Magnetization steps of spins 1/2 and 1 on a square orthobicupola

Sites 1, 4, 5, 8…16 have spin s = 1/2; sites 2, 3, 6, 7 have spin s = 1. H = Σ J Sᵢ·Sⱼ over 32 bonds:
J = 3 on 1–8, 1–9, 1–13, 2–3, 4–5, 4–10, 4–14, 5–11, 5–15, 6–7, 8–12, 8–16, 9–10, 9–12, 10–11, 11–12, 13–14, 13–16, 14–15, 15–16
J = 2 on 1–2, 2–9, 2–13, 3–4, 3–10, 3–14, 5–6, 6–11, 6–15, 7–8, 7–12, 7–16
Bound the lowest energy E(S) of each total spin. With M the total Sᶻ, which M are provably the ground state's in H − hM?

Bounds on E(S) are rounded outwards (lower ones down, upper ones up), and the largest ε is rounded up. Gaps, steps and percentages come from the printed numbers.

The polarized state has E(10) = 12×1 + 18×0.75 + 2×3 = 31.5. A magnon Σ uᵢS⁻ᵢ lowers this by ε if εuᵢ = Σⱼ J sⱼ(uᵢ − uⱼ). Here Σⱼ J sⱼ is 6.5 on {1,4,5,8…16} and 6 on {2,3,6,7}, which leads to ε(ε − 7/2)(ε − 5)(ε − 13/2)³(ε − 19/2)²(ε² − 8ε + 9)(ε³ − (41/2)ε² + (251/2)ε − 207)(ε³ − (53/2)ε² + 223ε − 1161/2) = 0. The largest ε is the top root of ε³ − (53/2)ε² + 223ε − 1161/2, just under 11.4752. With each spin split into 2s spins 1/2, magnons are bosons whose hard cores and SᶻSᶻ repulsion (J > 0) only raise the energy, so E(10 − k) ≥ 31.5 − 11.4752k, and ε is the saturation field.

For S = 2, split H − 5M into solvable pieces and their symmetry images, whose minima add up to a lower bound. S(A) sums the spins on the sites A, and a ⊗ b → c gives the sizes of two spins and of their sum. M′ is a piece's own M:
  S₂·S₃ − M′ is least at 1 ⊗ 1 → 0: −2 − 1×0 = −2; likewise S₆·S₇
  0.25 S₁·S(9,13) is least at 1/2 ⊗ 1 → 1/2: 0.25×(−1) = −0.25; likewise S₄·S(10,14), S₅·S(11,15) and S₈·S(12,16)
  0.25 S₉·S(1,10) is least at 1/2 ⊗ 1 → 1/2: 0.25×(−1) = −0.25 [8 images]
  0.5 S(1,2,9)² − M′ is least at spin 0: 0.5×0 − 1×0 = 0 [8 images]
  1.5 S(1,12)·S(8,9) − 1.5M′ is least at 1 ⊗ 1 → 0: 1.5×(−2) − 1.5×0 = −3; likewise S(1,16)·S(8,13), S(4,11)·S(5,10) and S(4,15)·S(5,14)
  S(2,10)·S(3,9) − M′ is least at 3/2 ⊗ 3/2 → 0: −3.75 − 1×0 = −3.75; likewise S(2,14)·S(3,13), S(6,12)·S(7,11) and S(6,16)·S(7,15)
  1.5 S(9,11)·S(10,12) − 1.5M′ is least at 1 ⊗ 1 → 0: 1.5×(−2) − 1.5×0 = −3; likewise S(13,15)·S(14,16)
Bonds in several pieces get their full J: 2×1 = 2 on 1–2, 2–9; 2×1.5 = 3 on 1–8, 9–12; 1.5 + 1 + 2×0.25 = 3 on 1–9, 9–10; 3×1 = 3 on 2–3 (and bonds equivalent by symmetry). The pieces' fields total 2×1.5 + 2×1 = 5 on 1, 4, 5, 8…16; 5×1 = 5 on 2, 3, 6, 7. Subtract the squares' s(s+1) terms, 14. The sum is −2×2 − 4×0.25 − 8×0.25 − 4×3 − 4×3.75 − 2×3 − 14 = −54, so at M = S, E(S) ≥ −54 + 5S.

A moment bound minimizes ⟨H⟩ requiring only ⟨O†O⟩ ≥ 0 for spin polynomials O of a given degree, and that S² acts as S(S+1) in the moments used. From degree 2 it also uses two facts about a sector's lowest state: ⟨[H, Sᵢ·Sⱼ×Sₖ]⟩ = 0, and ⟨[O, [H, O]]⟩ ≥ 0 for O = Σ c Sᵢ·Sⱼ. At S = 2 the sizes are 25 (<0.1 s) and 881 (2 s) moments. Certified bounds on E(S), with the pieces retuned for each S:
S | multiplets | magnons ≥ | pieces ≥ | degree 1 ≥ | degree 2 ≥ | trial ≤
9 | 15 | 20.024 | 19.500 | −13.541 | 19.779 | 20.025
8 | 108 | 8.549 | 7.500 | −23.434 | 8.771 | 9.367
7 | 496 | −2.926 | −4.250 | −32.170 | −1.152 | −0.222
6 | 1626 | −14.401 | −15.500 | −39.768 | −9.856 | −8.708
5 | 4026 | −25.876 | −25.500 | −46.245 | −17.359 | −16.092
4 | 7746 | −37.352 | −32.500 | −51.619 | −23.681 | −22.349
3 | 11,670 | −48.827 | −39.000 | −55.905 | −28.802 | −27.505
2 | 13,521 | −60.302 | −44.000 | −59.120 | −32.675 | −31.561
1 | 11,139 | −71.777 | −46.500 | −61.262 | −35.248 | −34.435
0 | 4344 | −83.252 | −46.500 | −62.334 | −36.459 | −35.986

Relative to the spectrum's width, about 31.5 + 35.986 = 67.486, the worst gaps to the trial energies are 70% for magnons (at S = 0), 18% for pieces (at S = 2), 50% for degree 1 (at S = 9) and 2.0% for degree 2 (at S = 4).

M = S is lowest wherever its trial energy − hS is below the lower bound − hS′ of every other spin S′. That proves these steps below saturation:
  M = 0 between h = 0 and −35.248 + 35.986 = 0.738
  M = 8 between h = 9.367 + 1.152 = 10.519 and 20.024 − 9.367 = 10.657
  M = 9 between h = 20.025 − 8.771 = 11.254 and 31.5 − 20.025 = 11.475
The widest of these, at M = 0, spans 6.4% of the saturation field. The table leaves M = 1, 2, 3, 4, 5, 6 and 7 undecided.